Is the CCSD density matrix that of any state? HAlNH with Al–H2 at 1.9 Å, (8e, 8o)

The model geometry is linear, with these bond lengths in Å: Al–N 1.62; N–H1 1.00; Al–H2 1.56. From there Al–H2 is set to 1.9 Å, the pieces moving rigidly. H is the Coulomb Hamiltonian of 8 electrons in the 8 natural orbitals of a ¹A₁ CASSCF/def2-SVP solution, with 7 inner orbitals (5 a₁, 1 b₁, 1 b₂) kept full. This finite model is defined by its integrals in double precision, and its lower bounds say nothing about the continuum.

Orbitals (C2v labels; main atomic weights):
1 (a₁): σ(Al–N); N 2p 38%, N 2s 30%, Al 3s 23%
2 (b₁), 3 (b₂): π(Al–N); N 2p 75%, Al 3p 24%
4 (a₁): σ(Al–H2); H2 1s 51%, Al 3p 28%
5 (a₁): σ*(Al–H2); Al 3s 50%, H2 1s 38%
6 (b₁), 7 (b₂): π*(Al–N); Al 3p 60%, N 2p 23%, non-valence 17%
8 (a₁): σ*(Al–N, Al–H2); Al 3p 52%, N 2s 12%, non-valence 11%

The determinant Φ with occupations |22220000⟩ lies at −297.3124 hartree. E is H's lowest singlet eigenvalue, in millihartree (mEh) from there, and −E will be called the correlation energy. Which positivity conditions do the CCSD moments break, and does that take the CCSD energy below E?

Energy bounds are rounded outwards (lower ones down, upper ones up), and the Hartree–Fock, MP2, CCSD and CCSD(T) energies towards E. The bounds' gaps, and the percentages that follow, come from the printed numbers.

⟨H⟩ is linear in the one- and two-electron density matrices (the moments), so its minimum under conditions that every state obeys is a lower bound, here certified in interval arithmetic. The minimizing moments are called the optimum. With annihilators a, occupations n = a†a and their total N, ⟨B†B⟩ ≥ 0 for any linear combination B of monomials aa (D), a†a† (Q) or a†a (G). For aaa (T1) or a†aa (T2), the three-electron terms cancel in ⟨B†B + BB†⟩ ≥ 0. The moments are spin-invariant, and obey the sum rules ⟨X(N − 8)⟩ = ⟨XS_z⟩ = 0 for X = 1 or a†a.

Full CI (492 ¹A₁ functions) gives a state Ψ with the leading weights |22220000⟩ 0.912, |22202000⟩ 0.022, |21120110⟩ 0.015, |20220200⟩ 0.011, |22020020⟩ 0.011, |11220101⟩ 0.0044. Ψ proves E ≤ −125.292 and is numerically exact, so a lower bound's gap to that is its own slack. MP2, CCSD (iterated from the CISD amplitudes) and CCSD(T) are floating-point values for the same H, on the restricted Hartree–Fock solution that Φ relaxes to. Its HOMO–LUMO gap is 0.55 hartree. In mEh from Φ, it lies at −0.265, MP2 at −111.526, CCSD at −123.745 and CCSD(T) at −124.289.

The CCSD moments are symmetrized matrix elements between its left (Λ) and right states. They obey the sum rules and give its energy, but since the two states differ, squares need not be positive. Like the optima, they are uncertified. In this selection, n with no arrow counts both spins, and S is an orbital's spin.
rounded mean of | Ψ | CCSD | DQG+T1+T2 | DQG
n₁ | 1.973 | 1.974 | 1.972 | 1.969
n₂, n₃ | 1.949 | 1.952 | 1.948 | 1.940
n₄ | 1.944 | 1.946 | 1.944 | 1.941
n₅ | 0.062 | 0.060 | 0.063 | 0.074
n₆, n₇ | 0.050 | 0.048 | 0.051 | 0.056
n₈ | 0.022 | 0.021 | 0.022 | 0.024
a†₅↑a†₅↓a₄↓a₄↑ | −0.148 | −0.146 | −0.148 | −0.148
a†₆↑a†₆↓a₂↓a₂↑ | −0.106 | −0.105 | −0.107 | −0.108
a†₈↑a†₈↓a₁↓a₁↑ | −0.040 | −0.040 | −0.040 | −0.048
S₂·S₆ | −0.014 | −0.014 | −0.014 | −0.015
S₂·S₃ | −0.005 | −0.005 | −0.005 | −0.006

An eigenvalue is the least value of a condition's mean square over B with coefficients of norm 1. For the CCSD moments:
condition | eigenvalue | its operator B
D | −0.00021 | 0.70 a₇↓a₆↑ − 0.70 a₇↑a₆↓ + …
Q | −0.00021 | 0.70 a†₂↑a†₃↓ − 0.70 a†₂↓a†₃↑ + …
G | −0.00018 | 0.50 a†₂↑a₇↑ − 0.50 a†₂↓a₇↓ + 0.50 a†₃↑a₆↑ − 0.50 a†₃↓a₆↓ + …
T1 | above −10⁻⁵ | –
T2 | −0.00017 | 0.37 n₈↓a₅↑ + 0.33 n₅↓a₅↑ − 0.27 n₄↑a₅↑ + 0.25 n₈↑a₅↑ + 0.23 a†₅↓a₈↓a₅↑ + …

CCSD violates D, for example on orbitals 2, 3 [π(Al–N)] and 6, 7 [π*(Al–N)]. Take B₁ = a₃↑a₂↑ and B₂ = a₇↑a₆↑.
rounded mean of | Ψ | CCSD
B₁†B₁ = n₂↑n₃↑ | 0.95274 | 0.95381
B₂†B₂ = n₆↑n₇↑ | 0.00332 | 0.00210
B₁†B₂ = a†₂↑a†₃↑a₇↑a₆↑ | −0.04789 | −0.04573
In the last column the cross term's size exceeds the Cauchy–Schwarz limit √(0.95381×0.00210) = 0.04475. For B = B₁ + 19B₂, ⟨B†B⟩ = 0.95381 + 361×0.00210 − 38×0.04573 = −0.02583, against 0.33144 in Ψ.

CCSD violates Q, for example on orbitals 2, 3 [π(Al–N)] and 6, 7 [π*(Al–N)]. Take B₁ = a†₆↑a†₇↑ and B₂ = a†₂↑a†₃↑.
rounded mean of | Ψ | CCSD
B₁†B₁ = (1−n₆↑)(1−n₇↑) = 1 − n₆↑ − n₇↑ + n₆↑n₇↑ | 0.95337 | 0.95442
B₂†B₂ = (1−n₂↑)(1−n₃↑) = 1 − n₂↑ − n₃↑ + n₂↑n₃↑ | 0.00333 | 0.00210
B₁†B₂ = a₇↑a₆↑a†₂↑a†₃↑ = a†₂↑a†₃↑a₇↑a₆↑ | −0.04789 | −0.04573
In the last column the cross term's size exceeds the Cauchy–Schwarz limit √(0.95442×0.00210) = 0.04477. For B = B₁ + 19B₂, ⟨B†B⟩ = 0.95442 + 361×0.00210 − 38×0.04573 = −0.02522, against 0.33568 in Ψ.

CCSD violates G, for example on orbitals 2, 3 [π(Al–N)] and 6, 7 [π*(Al–N)]. Take B₁ = a†₇↑a₂↓, B₂ = a†₆↑a₃↓ and B₃ = a†₂↑a₇↓.
rounded mean of | Ψ | CCSD
B₁†B₁ = n₂↓(1−n₇↑) = n₂↓ − n₂↓n₇↑ | 0.95594 | 0.95708
B₂†B₂ = n₃↓(1−n₆↑) = n₃↓ − n₃↓n₆↑ | 0.95594 | 0.95708
B₃†B₃ = (1−n₂↑)n₇↓ = n₇↓ − n₂↑n₇↓ | 0.00621 | 0.00507
B₁†B₂ = a†₂↓a₇↑a†₆↑a₃↓ = −a†₂↓a†₆↑a₇↑a₃↓ | 0.00154 | 0.00156
B₁†B₃ = a†₂↓a₇↑a†₂↑a₇↓ = −a†₂↑a†₂↓a₇↓a₇↑ | 0.01099 | 0.01095
B₂†B₃ = a†₃↓a₆↑a†₂↑a₇↓ = −a†₂↑a†₃↓a₇↓a₆↑ | 0.07160 | 0.06987
For B = B₁ + 4B₂ − 53B₃, the last column gives ⟨B†B⟩ = 0.95708 + 16×0.95708 + 2809×0.00507 + 8×0.00156 − 106×0.01095 − 424×0.06987 = −0.26111, against 2.18385 in Ψ.

The lower bounds L are:
conditions | L | gap over −E | seconds
DQ | −910.743 | 627% | 0.2
DQG | −132.843 | 6.0% | 0.3
DQG+T1 | −129.143 | 3.1% | 0.8
DQG+T1+T2 | −125.971 | 0.54% | 3.9
Each comes with an identity ⟨H⟩ − L = a sum of squares, which holds for any moments that obey the sum rules. Split by condition, the certificates found give, in mEh:
certificate | moments | D | Q | G | T1 | T2 | rounding | ⟨H⟩ − L
DQ | Ψ | 446.649 | 338.800 | – | – | – | 0.002 | 785.451
DQ | CCSD | 444.387 | 342.610 | – | – | – | 0.001 | 786.998
DQG | Ψ | 0.612 | 0.817 | 6.121 | – | – | 0.001 | 7.551
DQG | CCSD | 0.584 | 0.707 | 7.807 | – | – | 0.000 | 9.098
DQG+T1 | Ψ | 0.187 | 0.093 | 2.397 | 1.173 | – | 0.001 | 3.851
DQG+T1 | CCSD | 0.010 | 0.019 | 4.202 | 1.167 | – | 0.000 | 5.398
DQG+T1+T2 | Ψ | 0.002 | 0.003 | 0.323 | 0.000 | 0.350 | 0.001 | 0.679
DQG+T1+T2 | CCSD | 0.013 | 0.010 | 1.373 | 0.000 | 0.829 | 0.001 | 2.226

CCSD is at least 1.547 mEh above E (about 1.2% of −E), although no state has its moments. CCSD(T) is at least 1.003 mEh above E (about 0.80% of −E). MP2 is at least 13.766 mEh above E (about 11% of −E).